Temple and Lehmann bounds for a rounded exponential well in the p wave

In the continuum in three dimensions, H = −∇² + V(r) (ħ = 1, mass ½), with V(r) = −15(1 + r)e^(−r). Bound the lowest level E with ℓ = 1, using N-term polynomials in r times r² e^(−1.75r) or in r² times r² e^(−0.6r²) as reduced radial functions. Errors are relative to the binding energy.

Bounds are rounded outwards (lower ones down, upper ones up), and Temple's parameter ρ is rounded down. Errors and the gap come from the printed numbers.

Temple's bound, E ≥ ⟨H⟩ − σ²/(ρ − ⟨H⟩) with σ² = ⟨H²⟩ − ⟨H⟩², follows from (H − E)(H − ρ) ≥ 0. It needs a ρ above ⟨H⟩ and no higher than the rest of this sector's spectrum. Interval arithmetic shows V + 2/r² ≥ −0.6699 + 0.47431836/sinh²(0.51r) − 13.00970781 sech²(0.51r). That Pöschl–Teller potential, a constant plus α²s(s − 1)/sinh²(αr) − α²b(b + 1) sech²(αr) with α = 0.51, s = 1.94 and b = 6.59, adds −α²(b − s − 2n)² to that constant for n nodes. It therefore has its second level at −0.6699 − (0.51·2.65)² ≈ −2.496, so take ρ = −2.5. For reference, node counting gives −6.1920049 < E < −6.1920048. The tables give the N-term Ritz upper bound, that state's variance and Temple bound, and Lehmann's lower bound. Brackets give errors from the middle of the node count's interval.

For u = r² e^(−1.75r), Hu/u = 7/r − 3.0625 − 15e^(−r) − 15r e^(−r). ⟨1/r⟩ = 7/8 = 0.875, ⟨e^(−r)⟩ = 16807/59049 ≈ 0.284628 and ⟨r e^(−r)⟩ = 168070/531441 ≈ 0.316253, so ⟨H⟩ ≈ −5.95072. The square is 49/r² − 42.875/r + 9.37890625 − 210e^(−r)/r − 118.125e^(−r) + 91.875r e^(−r) + 225e^(−2r) + 450r e^(−2r) + 225r²e^(−2r), so ⟨H²⟩ ≈ 50.0208 − 37.5156 + 9.3789 − 67.2434 − 33.6217 + 29.0558 + 23.4806 + 42.6920 + 23.2866 ≈ 39.534 and σ² ≈ 4.123. Temple subtracts 4.123/3.451 ≈ 1.195.
With u normalized and ru added, the matrices of 1, H and H² are S ≈ [[1, 1.42857], [1.42857, 2.44898]], H ≈ [[−5.95072, −8.44387], [−8.44387, −12.6641]] and G ≈ [[39.534, 50.1647], [50.1647, 73.0119]]. From the unrounded entries, Ritz's equation is λ² + 7.62420λ + 9.95040 ≈ 0. Lehmann's bound, the best Temple bound in the span, is the root below ρ of det(G − ρH − λ(H − ρS)), here λ² − 17.8636λ − 150.272 ≈ 0.
N | Ritz | its σ² | its Temple bound | Lehmann
1 | −5.95 (3.9%) | 4.12 | −7.15 (15%) | −7.15 (15%)
2 | −5.95 (3.9%) | 4.51 | −7.26 (17%) | −6.236 (0.71%)
3 | −6.130 (1.0%) | 0.676 | −6.32 (2.1%) | −6.206 (0.23%)
4 | −6.1860 (0.097%) | 0.209 | −6.243 (0.82%) | −6.206 (0.23%)
6 | −6.1893 (0.044%) | 0.118 | −6.222 (0.48%) | −6.1963 (0.069%)
8 | −6.191938 (0.0011%) | 0.00349 | −6.19289 (0.014%) | −6.19256 (0.0090%)
At N = 8 (70 ms), the Ritz state's innermost 1% of probability carries 72% of σ², and its outermost 1% carries 10%.

For u = r² e^(−0.6r²), Hu/u = 6 − 1.44r² − 15e^(−r) − 15r e^(−r). ⟨r²⟩ = 25/12 ≈ 2.08333, ⟨e^(−r)⟩ ≈ 0.278042 and ⟨r e^(−r)⟩ ≈ 0.331301, so ⟨H⟩ ≈ −6.14014. The square is 36 − 17.28r² + 2.0736r⁴ − 180e^(−r) − 180r e^(−r) + 43.2r²e^(−r) + 43.2r³e^(−r) + 225e^(−2r) + 450r e^(−2r) + 225r²e^(−2r), so ⟨H²⟩ ≈ 36.00000 − 36.00000 + 12.60000 − 50.04756 − 59.63412 + 19.06037 + 27.83865 + 20.56197 + 42.69973 + 25.04588 ≈ 38.1249 and σ² ≈ 0.4236. Temple subtracts 0.4236/3.640 ≈ 0.1164.
Adding r²u gives S ≈ [[1, 2.08333], [2.08333, 6.07639]], H ≈ [[−6.14014, −12.5344], [−12.5344, −29.1522]] and G ≈ [[38.1249, 77.5487], [77.5487, 167.265]]. From the unrounded entries, Ritz's equation is λ² + 8.19963λ + 12.6073 ≈ 0. Lehmann's is λ² + 5.46632λ − 4.89392 ≈ 0.
N | Ritz | its σ² | its Temple bound | Lehmann
1 | −6.140 (0.84%) | 0.424 | −6.257 (1.0%) | −6.257 (1.0%)
2 | −6.149 (0.69%) | 0.370 | −6.251 (0.95%) | −6.250 (0.94%)
3 | −6.1891 (0.047%) | 0.0494 | −6.203 (0.18%) | −6.2001 (0.13%)
4 | −6.1902 (0.029%) | 0.0307 | −6.1986 (0.11%) | −6.1976 (0.090%)
6 | −6.19186 (0.0023%) | 0.00370 | −6.19287 (0.014%) | −6.19277 (0.012%)
8 | −6.191987 (0.00029%) | 0.000663 | −6.19217 (0.0027%) | −6.19216 (0.0025%)
At N = 8 (1.6 s), the Ritz state's innermost 1% of probability carries 31% of σ², and its outermost 1% carries 16%. The node count's ρ = −2.44 would take Lehmann's bound to −6.19215 (0.0023%).

With ρ = −2.5, the tables give at best −6.19216 ≤ E ≤ −6.191987, a gap of 0.0028%.